Sum-rule bounds on the Van Vleck susceptibility of cis-HGeOH

HGeOH is a chain H–Ge–O–H′ with dihedral angle τ (0° is cis), with z pointing from Ge to O and H in the yz plane on the +y side. It has Ge–H = 1.63 Å, Ge–O = 1.80 Å, O–H′ = 0.97 Å, ∠HGeO = 96°, ∠H′OGe = 115° and τ = 0°. Ĥ is the Coulomb Hamiltonian of 8 electrons (34 more are frozen) in 8 orbitals: 14a′² 5a″² 15a′² 16a′² of Hartree–Fock (RHF) in aug-cc-pVDZ, and the 4 virtual combinations spanning their coupled response to a magnetic field along y. Its rounded integrals define a finite-basis problem, not the continuum one. Energies are in Eh, with totals counted from E(RHF) = −2151.369 Eh. The Fock levels are 14a′ −0.618 (51% on O), 5a″ −0.503 (93% on O), 15a′ −0.485 (57% on O), 16a′ −0.348 (72% on Ge), v₁ 0.073 (93% on Ge), v₂ 0.405, v₃ 0.828 and v₄ 1.036. Percentages are uncertified weights of orbitals on atoms and, below, of vectors in excitations i → a of the RHF determinant (only the largest are listed).

ψ is the lowest of 900 ¹A′ states (in Cs). An excited state n, at ω above it, has strength s = |⟨n|L_y|ψ⟩|², with the electrons' angular momentum taken about the centre of nuclear charge. Bound ξ_yy = ½Σs/ω in atomic units, from the sums m_k = Σsωᵏ, which are expectation values in ψ, and a sharp floor under ω. Bounds are rounded outwards. Widths are taken from the printed bounds; other table entries, intermediate steps and diagnostics use unrounded values.

L_y takes ψ into 864 excited ¹A″ states, as 46% 5a″ → v₃, 24% 14a′ → v₄ and 9.1% 15a′ → v₄. The lowest (98% 16a′ → v₁) has ω ≥ Δ = 0.197. Both ψ and Δ come from an untimed diagonalization, and are then verified. The sums are m₀ = 19.9363, m₁ = 20.4787, m₂ = 23.1577 and m₃ = 27.3928. Putting every ω at Δ gives Unsöld's ξ_yy ≤ ½m₀/Δ = 9.9682/0.197 ≈ 50.6. The mean is a₁ = m₁/m₀ = 1.0272, so by convexity ξ_yy ≥ 9.9682/1.0272 ≈ 9.70. With the variance b₁² = m₂/m₀ − a₁² ≈ 0.1064, the worst case is a 2×2 matrix with elements a₁, b₁ and a* that has one level at Δ. That needs a* = 0.197 + 0.1064/(1.0272 − 0.197) ≈ 0.3252, so ξ_yy ≤ 9.9682/(1.0272 − 0.1064/0.3252) < 14.25. From m₃ the true element is a₂ ≈ 0.6718, and 9.9682/(1.0272 − 0.1064/0.6718) ≈ 11.4 is a lower bound again. In general the sums through m_2k fix k Lanczos steps, and ξ_yy = ½m₀/(a₁ − b₁²/(a₂ − b₂²/…)). As the derivatives of 1/ω alternate in sign, this is too low when cut off after a_k (Gauss), and too high when closed by the a* that puts a pole at Δ (Radau):
k | a_k | b_k | a* | ξ_yy ≥ | ≤ | width/middle
1 | 1.027 | 0.3262 | 0.3252 | 9.70 | 14.25 | 38%
2 | 0.6718 | 0.3889 | 0.6334 | 11.4 | 12.8 | 12%
3 | 1.154 | 0.6020 | 0.8926 | 12.00 | 12.46 | 3.8%
4 | 1.931 | 0.9551 | 1.075 | 12.14 | 12.33 | 1.6%
5 | 2.150 | 1.130 | 1.385 | 12.201 | 12.282 | 0.66%
6 | 2.269 | 0.8383 | 0.9922 | 12.232 | 12.263 | 0.25%
7 | 2.093 | 1.287 | 1.701 | 12.242 | 12.257 | 0.12%
8 | 2.901 | 1.254 | 1.507 | 12.2472 | 12.2539 | 0.055%
9 | 2.443 | 1.428 | 2.375 | 12.2500 | 12.2532 | 0.026%

The 9 steps take 7 ms. At k = 2, Gauss puts the rounded strengths 5.20 at 0.478 and 14.74 at 1.221, and Radau 1.58 at 0.197, 7.93 at 0.839 and 10.42 at 1.296. The uncertified spectrum's main lines are 1.29 at 0.297 (95% 15a′ → v₁), 5.22 at 0.978 (89% 5a″ → v₃) and 4.83 at 1.182 (60% 15a′ → v₄). Radau's pole at Δ gives 31% of its bound, and the real level 11% of ξ_yy. The upper side has 39% of the unrounded slack.

For comparison, coupled Hartree–Fock with all electrons and all of aug-cc-pVDZ gives ξ_yy = 17.0 (uncertified).

Changing Ge–O from 1.80 Å, with new orbitals:
Ge–O | Δ | m₀ | a₁ | b₁ | ξ_yy at k = 1 | at k = 9
1.60 Å | 0.188 | 15.60 | 1.063 | 0.357 | [7.33, 11.46] | [9.5107, 9.5138]
2.10 Å | 0.207 | 29.43 | 1.008 | 0.294 | [14.5, 20.1] | [17.9056, 17.9089]
2.40 Å | 0.199 | 38.23 | 0.9778 | 0.280 | [19.5, 26.7] | [23.7736, 23.7754]
2.90 Å | 0.152 | 46.89 | 0.8935 | 0.326 | [26.2, 43.9] | [34.1007, 34.1108]

So ξ_yy rises at each step from 1.60 Å to 2.90 Å.